Temple's bound for He₂H₇¹⁰⁺ as an evenly spaced chain

Nuclei 1–9, of charges 1, 1, 1, 2, 1, 2, 1, 1, 1, are fixed on the z axis at 0, 0.8, 1.6, 2.4, 3.2, 4, 4.8, 5.6 and 6.4. An electron in ℝ³, at distances r₁, …, r₉ from them, has H = −½Δ − 1/r₁ − 1/r₂ − 1/r₃ − 2/r₄ − 1/r₅ − 2/r₆ − 1/r₇ − 1/r₈ − 1/r₉ in atomic units. We enclose its ground energy E from a trial function's mean ⟨H⟩ and variance σ².

Bounds are rounded outwards (lower ones down, upper ones up), and gaps come from the printed numbers. Each basis's ⟨H⟩ and Eckart's numerator are rounded up, and ρ and Eckart's denominator down.

The point group D∞h makes the sites within {1,9}, {2,8}, {3,7} and {4,6} equivalent. The distances, which the sums use unrounded, are
site | to 1,9 | to 2,8 | to 3,7 | to 4,6 | to 5 | others' charge/distance, summed | ⟨H⟩ in its 1s orbital
1 | 6.4 | 0.8, 5.6 | 1.6, 4.8 | 2.4, 4 | 3.2 | 4.06 | −4.02
2 | 0.8, 5.6 | 4.8 | 0.8, 4 | 1.6, 3.2 | 2.4 | 5.43 | −4.87
3 | 1.6, 4.8 | 0.8, 4 | 3.2 | 0.8, 2.4 | 1.6 | 6.60 | −5.58
4 | 2.4, 4 | 1.6, 3.2 | 0.8, 2.4 | 1.6 | 0.8 | 5.77 | −7.49
5 | 3.2 (×2) | 2.4 (×2) | 1.6 (×2) | 0.8 (×2) | – | 7.71 | −6.23

The ground state has no node, so the group leaves it unchanged, and all trial functions below are invariant too. If ρ is at most the next level of that symmetry, then ⟨(H−E)(H−ρ)⟩ ≥ 0, so E ≥ ⟨H⟩ − σ²/(ρ − ⟨H⟩) once ⟨H⟩ < ρ. Birman–Schwinger with N Sturmian shells on each of the 9 sites and a bounded tail certifies these floors under the first three such levels:
N | lowest | second | third | time
2 | −12.9 | −10.3 | −9.93 | 50 ms
4 | −9.03 | −6.88 | −6.04 | 50 ms
6 | −8.30 | −6.13 | −5.01 | 60 ms
8 | −8.11 | −5.90 | −4.66 | 80 ms
12 | −8.03 | −5.81 | −4.47 | 0.2 s
20 | −8.008 | −5.789 | −4.432 | 1.5 s
So take ρ = −5.79.

As a first trial function u, add up
−e^(−0.6rᵢ²) + 2e^(−5rᵢ²) for i = 3,7;
3e^(−0.6rᵢ²) + 10e^(−5rᵢ²) for i = 4,6;
7e^(−5r₅²).
With T = −½Δ and V = T − H, normalized u has ⟨T⟩ = 2.41, ⟨V⟩ = 10.20, ‖Tu‖² = 19.80, 2⟨Tu,Vu⟩ = 72.26 and ⟨V²⟩ = 120.89. So ⟨H⟩ is in [−7.80, −7.79] and σ² = ‖Hu‖² − ⟨H⟩² ≈ 19.80 − 72.26 + 120.89 − 60.69, from unrounded integrals, is at most 7.74, which gives E ≥ −7.80 − 7.74/2 ≥ −11.7.

Now give each site Gaussians with exponents 0.12×2.5ʲ, j = 0–31 for s, 1–10 for p, 1–6 for d and 2–4 for f, and keep their combinations of that symmetry; the interval integrals take 35 s. Temple uses the Ritz vector, and Lehmann's bound is Temple's maximized over the basis, which grows in j or in angular momentum, whichever gives the smaller σ². The split is the percentage of σ² within 0.05 of a site, from 0.05 to 0.5, and beyond 0.5 (uncertified).
basis | size | ⟨H⟩ | σ² ≤ | split | Temple | Lehmann | its gap/(−E)
s, j≤3 | 20 | −7.827 | 5.67 | 37/54/9 | −10.62 | −9.97 | 27%
s, j≤6 | 35 | −7.995 | 3.14 | 85/14/1 | −9.42 | −9.07 | 13%
s, j≤10 | 55 | −7.999 | 0.644 | 91/8/1 | −8.30 | −8.27 | 3.4%
s, j≤15 | 80 | −7.9997 | 0.118 | 56/38/6 | −8.054 | −8.044 | 0.55%
s, j≤20 | 105 | −7.9997 | 0.0609 | 16/73/11 | −8.028 | −8.019 | 0.24%
sp, j≤20 | 145 | −8.00107 | 0.0217 | 31/56/13 | −8.0109 | −8.0102 | 0.11%
spd, j≤20 | 175 | −8.00148 | 0.00643 | 98/1/1 | −8.0044 | −8.0044 | 0.036%
spd, j≤25 | 200 | −8.001482 | 0.000749 | 86/10/4 | −8.00183 | −8.00182 | 0.0042%
spd, j≤31 | 230 | −8.0014824 | 0.000150 | 31/50/19 | −8.001551 | −8.001547 | 0.00081%
spdf, j≤31 | 242 | −8.0014824 | 0.000146 | 31/49/20 | −8.001549 | −8.001545 | 0.00078%
In the last row Temple's bound is 0.000146/2.21 ≈ 6.6×10⁻⁵ under ⟨H⟩, and beats the Sturmian floor −8.008.

Raising the top exponent from 1.1×10⁷ to 1.1×10⁹ divides σ² by 8.6 and lifts Temple's bound by 0.0026, while the unrounded ⟨H⟩ moves by less than 10⁻⁹. A missing cusp costs variance in proportion to (charge × ψ)² at the site. The best ψ has |ψ| = 0.0077 at {1,9}, |ψ| = 0.056 at {2,8}, |ψ| = 0.29 at {3,7}, |ψ| = 1.2 at {4,6} and |ψ| = 0.83 at {5}, which, counting every site, predicts shares of <1%, <1%, 1%, 93% and 6%; within 0.05 of the sites, the row spd, j≤20 has <1%, <1%, 1%, 92% and 6%. In the row s, j≤20, Lehmann's vector cuts Temple's error, measured from −8.0014824, 1.5-fold although only 95% of it is the wanted state; 5% is the last row's second Ritz state, at −5.79.

Leaving out some of the 242 functions moves the two unrounded bounds as follows:
left out | ⟨H⟩ rises by | Lehmann falls by
j>10 | 2.0×10⁻⁵ | 0.25
exponents up to 0.3 | 1.2×10⁻⁵ | 4.8×10⁻⁵
p | 0.00015 | 0.0017
d | 0.00027 | 0.0038
f | 3.1×10⁻⁸ | 1.4×10⁻⁶
those on {1,9} | 1.5×10⁻⁶ | 9.2×10⁻⁶
those on {2,8} | 7.4×10⁻⁵ | 8.1×10⁻⁵
those on {3,7} | 0.0020 | 0.0017
those on {4,6} | 0.098 | 1.3
those on {5} | 0.0082 | 0.0061

The second level's floor from N = 2, −10.3, is under E itself and can't serve as ρ. With ρ = −6.88 from N = 4, Temple's last gap would be 0.00013 in place of 6.6×10⁻⁵. Ignoring symmetry, ρ couldn't exceed the first excited level, about −7.248 (uncertified), which would widen the gap at least 2.9-fold. Lehmann's method with two levels under ρ = −4.44 gives E ≥ −8.001522. Its floor for the second level of this symmetry, with the second Ritz value, puts that level in [−5.785819, −5.785748], which is [2.21566, 2.21578] above E. By Eckart's inequality, at most (⟨H⟩ − E)/(ρ − E) ≤ 4.0×10⁻⁵/2.21 ≤ 1.9×10⁻⁵ of the last Ritz vector's squared norm lies outside the true state. Altogether −8.001522 ≤ E ≤ −8.0014824.